Uncertainty principles compared for a quartic potential in three dimensions

A particle in three dimensions has H = −∇² + V with V = 2r⁴ + r²/2 − r/2 (ħ²/2m = 1). E₀ is its lowest energy. Find which inequalities for the kinetic energy T bound E₀, and how well.

Bounds are rounded outwards (lower ones down, upper ones up). Gaps and percentages come from the rounded numbers as printed.

The ground state has no node, so work among radial states. Here ∇²ψ = ψ″ + 2ψ′/r, with weight r².

The radial field r^q has divergence (q + 2)r^(q − 1), so Cauchy–Schwarz gives 4T⟨r^(2q)⟩ ≥ (q + 2)²⟨r^(q − 1)⟩². The power means ⟨r^k⟩^(1/k) grow with k.

Hardy, q = −1. T ≥ (1/4)⟨1/r²⟩, so H ≥ U = 2r⁴ + r²/2 − r/2 + 1/(4r²), and
  r²(U − 4/5) = 2r⁶ + r⁴/2 − r³/2 − 4r²/5 + 1/4 = (r − 5/8)²(2r⁴ + 5r³/2 + 91r²/32 + 256r/125 + 16/25) + 241r³/8000 + 469r²/51200 ≥ 0
gives E₀ ≥ 4/5 = 0.8.

Coulomb, q = 0. With s = 1/⟨1/r⟩, T ≥ 1/s². But ⟨r⟩ ≥ s points the wrong way for −r/2, so the minimum of 2s⁴ + s²/2 − s/2 + 1/s², about 2.298, is not shown to be a bound.

Heisenberg, q = 1. With s = √⟨r²⟩, T ≥ 9/(4s²), while ⟨r⁴⟩ ≥ s⁴, ⟨r²⟩ = s² and ⟨r⟩ ≤ s. So ⟨H⟩ ≥ F = 2s⁴ + s²/2 − s/2 + 9/(4s²), and
  s²(F − 4) = 2s⁶ + s⁴/2 − s³/2 − 4s² + 9/4 = (s − 9/10)²(2s⁴ + 18s³/5 + 1300s²/243 + 500s/81 + 25/9) + 62s⁴/6075 + 413s³/10125 ≥ 0
gives E₀ ≥ 4.

Upper bound. The mean energy of any trial state is at least E₀. The state ψ = e^(−a²r²/2) has ⟨rⁿ⁺²⟩/⟨rⁿ⟩ = (n + 3)/(2a²) and ⟨r⟩ = 2/(√π·a), and kinetic energy 3a²/2. So ⟨H⟩ = 3a²/2 + 15/(2a⁴) + 3/(4a²) − 1/(√π·a), which has a minimum near a = 1.48, and a = 3/2 gives E₀ ≤ 27/8 + 40/27 + 1/3 − 2/(3√π) < 4.814.

So 4.000 ≤ E₀ ≤ 4.814, a gap of 17% of the zero-point energy (4.84). Numerically (uncertified) E₀ ≈ 4.7504. On the same scale the lower bounds 0.800 and 4.000 miss it by 82% and 16%, and the upper by 1.3%.